The lowest level of charges 1 and 1 in a plane at R = 1.5, by local energies

In atomic units and in the 2D continuum, one electron has h = −∇²/2 − 1/r₁ − 1/r₂, with the two centres fixed 1.5 apart. Bound its lowest energy E.

Final and intermediate bounds are rounded outwards (lower ones down, upper ones up), with their coefficients and those of P rounded in the safe direction. Gaps come from the printed bounds.

1. The united atom. Giving the centres 1/2 and 1/2 of the kinetic energy makes h an average of two atoms of charge 2, whose lowest level here has n = 1/2: E ≥ −2²/(1/2) = −8.

2. Separation. Put ξ = (r₁ + r₂)/1.5, η = (r₂ − r₁)/1.5, x = η² and ψ = (ξ + c)^σ·e^(−pξ)P(x), with σ = 3/(2p) − 1/2. Then hψ/ψ + 2p²/1.5² = (GP/P − f)/(2r₁r₂), where y = 1/(ξ + c),
f = σ[2pc + σ − 2(p(c² − 1) + c(σ − 1/2))y + (σ − 1)(c² − 1)y²] and GP = (1 − x)(p²P − 2P′ − 4xP″) + 2xP′.
By Barta's inequality, P > 0 and GP ≥ P·max f prove that h is at least −2p²/R², with R the distance between the centres. P comes from the power series, and a polynomial is nonnegative on [0, 1] if its coefficients' running sums are.
At p = 2.1, σ = 3/4.2 − 1/2 ≈ 0.21429, and c = 1 gives f ≤ 0.95 + 0.13y ≤ 1.02 for 0 < y ≤ 1/2.
P = 1 + 1.6x has GP − 1.02P = 0.19 + 7.414x − 7.056x², with running sums 0.19, 7.604, 0.548.
So E ≥ −2·2.1²/1.5² = −3.92.
At p = 1.837, σ = 3/3.674 − 1/2 ≈ 0.31655, and c = 1.04 gives f ≤ 1.3098 + 0.0259y − 0.0176y² ≤ 1.3183 for 0 < y ≤ 1/2.04.
P = 1 + 1.028x + 0.237x² has GP − 1.3183P = 0.000269 + 0.007275532x + 0.810278821x² − 0.799772853x³, with running sums 0.000269, 0.007544532, 0.817823353, 0.0180505.
So E ≥ −2·1.837²/1.5² ≥ −2.99962.
At p = 1.8225, σ = 3/3.645 − 1/2 ≈ 0.32305, and c = 1.042 gives f ≤ 1.33132 + 0.01815y − 0.01875y² ≤ 1.33572 for 0 < y ≤ 1/2.042.
P = 1 + 0.9928x + 0.2184x² + 0.021x³ has GP − 1.33572P = 0.00018625 + 0.000382339x + 0.000504312x² + 0.07228454625x³ − 0.06975163125x⁴, with running sums 0.00018625, 0.000568589, 0.001072901, 0.07335744725, 0.003605816.
So E ≥ −2·1.8225²/1.5² = −2.95245.

3. The reverse inequality. If GP ≤ fP everywhere, ψ is a trial state with energy at most −2p²/1.5². With c = 1.042, p = 1.8193 gives f ≥ 1.335585 + 0.017423y − 0.018800y² ≥ 1.33558.
P = 1 + 0.98714x + 0.21564x² + 0.02029x³ + 0.00102x⁴ has GP − 1.33558P = −0.00000751 − 0.0000891442214x − 0.000015667235x² − 0.0003586021215x³ + 0.0001368509177x⁴ − 0.0033760495398x⁵, with running sums −0.00000751, −0.0000966542214, −0.0001123214564, −0.0004709235779, −0.0003340726602, −0.0037101222.
So E ≤ −2·1.8193²/1.5² ≤ −2.94209.

Result: −2.95245 ≤ E ≤ −2.94209. Relative to the trial state's total binding, 2.94209, the gaps are 172% (united atom), 33.2% (P of degree 1), 2.0% (P of degree 2) and 0.35% (P of degree 3). Numerical separation gives −2.94856 (uncertified), 0.00389 above the lower bound and 0.00647 below the upper. At p = 1.8225, the best functions of ξ and η would have max f ≈ 1.335670 and min GP/P ≈ 1.338539 (uncertified), where the proof has 1.33572 for both.
With the centres' own energy 1/1.5, the total lies between −2.28579 and −2.27542, at least 0.27542 below the separated limit −2.

Second case. One electron has h = −∇²/2 − 2/r₁ − 2/r₂, with the two centres fixed 0.17 apart.

1. The united atom. Giving the centres 1/2 and 1/2 of the kinetic energy makes h an average of two atoms of charge 4, whose lowest level here has n = 1/2: E ≥ −4²/(1/2) = −32.

2. Separation. Put ξ = (r₁ + r₂)/0.17, η = (r₂ − r₁)/0.17, x = η² and ψ = (ξ + c)^σ·e^(−pξ)P(x), with σ = 0.68/(2p) − 1/2. Then hψ/ψ + 2p²/0.17² = (GP/P − f)/(2r₁r₂), where y = 1/(ξ + c),
f = σ[2pc + σ − 2(p(c² − 1) + c(σ − 1/2))y + (σ − 1)(c² − 1)y²] and GP = (1 − x)(p²P − 2P′ − 4xP″) + 2xP′.
At p = 0.57, σ = 0.68/1.14 − 1/2 ≈ 0.096491, and c = 1.2 gives f ≤ 0.1414 + 0.0451y − 0.0383y² ≤ 0.1540 for 0 < y ≤ 1/2.2.
P = 1 + 0.085x has GP − 0.1540P = 0.0009 + 0.0296265x − 0.0276165x², with running sums 0.0009, 0.0305265, 0.00291.
So E ≥ −2·0.57²/0.17² = −6498/289 ≥ −22.4845.
At p = 0.5671, σ = 0.68/1.1342 − 1/2 ≈ 0.099542, and c = 1.24 gives f ≤ 0.14991 + 0.03817y − 0.04818y² ≤ 0.15747 for 0 < y ≤ 1/2.24.
P = 1 + 0.08206x + 0.00167x² has GP − 0.15747P = 0.00001241 + 0.0000662955646x + 0.0006034073601x² − 0.0005370760247x³, with running sums 0.00001241, 0.0000787055646, 0.0006821129247, 0.0001450369.
So E ≥ −2·0.5671²/0.17² ≥ −22.2563.

3. The reverse inequality. If GP ≤ fP everywhere, ψ is a trial state with energy at most −2p²/0.17². With c = 1.24, p = 0.5632 gives f ≥ 0.155584 + 0.039122y − 0.049966y² ≥ 0.15558.
P = 1 + 0.08081x + 0.0016x² + 0.00001x³ has GP − 0.15558P = −0.00000576 − 0.0000941932656x − 0.0000738837504x² − 0.0001458946416x³ − 0.0000031719424x⁴, with running sums −0.00000576, −0.0000999532656, −0.000173837016, −0.0003197316576, −0.0003229036.
So E ≤ −2·0.5632²/0.17² ≤ −21.9511.

Result: −22.2563 ≤ E ≤ −21.9511. Relative to the trial state's total binding, 21.9511, the gaps are 45.8% (united atom), 2.4% (P of degree 1) and 1.4% (P of degree 2). Numerical separation gives −22.2451 (uncertified). At p = 0.5671, the best functions of ξ and η would have max f ≈ 0.157285 and min GP/P ≈ 0.157571 (uncertified), where the proof has 0.15747 for both.
With the centres' own energy 4/0.17, the total lies between 1.2731 and 1.5784, at least 9.2731 above the separated limit −8.

Third case. One electron has h = −∇²/2 − 2/r₁ − 2/r₂, with the two centres fixed 0.35 apart.

1. The united atom. As in the last case.

2. Separation. Put ξ = (r₁ + r₂)/0.35, η = (r₂ − r₁)/0.35, x = η² and ψ = (ξ + c)^σ·e^(−pξ)P(x), with σ = 1.4/(2p) − 1/2. Then hψ/ψ + 2p²/0.35² = (GP/P − f)/(2r₁r₂), where y = 1/(ξ + c),
f = σ[2pc + σ − 2(p(c² − 1) + c(σ − 1/2))y + (σ − 1)(c² − 1)y²] and GP = (1 − x)(p²P − 2P′ − 4xP″) + 2xP′.
At p = 1.03, σ = 1.4/2.06 − 1/2 ≈ 0.17961, and c = 1.1 gives f ≤ 0.4393 + 0.0490y − 0.0309y² ≤ 0.4557 for 0 < y ≤ 1/2.1.
P = 1 + 0.3x has GP − 0.4557P = 0.0052 + 0.32066x − 0.31827x², with running sums 0.0052, 0.32586, 0.00759.
So E ≥ −2·1.03²/0.35² ≥ −17.3209.
At p = 1.0122, σ = 1.4/2.0244 − 1/2 ≈ 0.19156, and c = 1.12 gives f ≤ 0.47104 + 0.03370y − 0.03939y² ≤ 0.47825 for 0 < y ≤ 1/2.12.
P = 1 + 0.273x + 0.018x² has GP − 0.47825P = 0.00029884 + 0.00059074332x + 0.0181315458x² − 0.01844187912x³, with running sums 0.00029884, 0.00088958332, 0.01902112912, 0.00057925.
So E ≥ −2·1.0122²/0.35² ≥ −16.7274.

3. The reverse inequality. If GP ≤ fP everywhere, ψ is a trial state with energy at most −2p²/0.35². With c = 1.12, p = 1.0083 gives f ≥ 0.476432 + 0.033386y − 0.039817y² ≥ 0.47643.
P = 1 + 0.27012x + 0.01748x² + 0.00049x³ has GP − 0.47643P = −0.00000111 − 0.0000195610332x − 0.0001992247696x² + 0.0001333448589x³ − 0.0004981677561x⁴, with running sums −0.00000111, −0.0000206710332, −0.0002198958028, −0.0000865509439, −0.0005847187.
So E ≤ −2·1.0083²/0.35² ≤ −16.5986.

Result: −16.7274 ≤ E ≤ −16.5986. Relative to the trial state's total binding, 16.5986, the gaps are 92.8% (united atom), 4.4% (P of degree 1) and 0.78% (P of degree 2). Numerical separation gives −16.7041 (uncertified). At p = 1.0122, the best functions of ξ and η would have max f ≈ 0.478146 and min GP/P ≈ 0.479703 (uncertified), where the proof has 0.47825 for both.
With the centres' own energy 4/0.35, the total lies between −5.2989 and −5.1700, at least 2.7011 above the separated limit −8.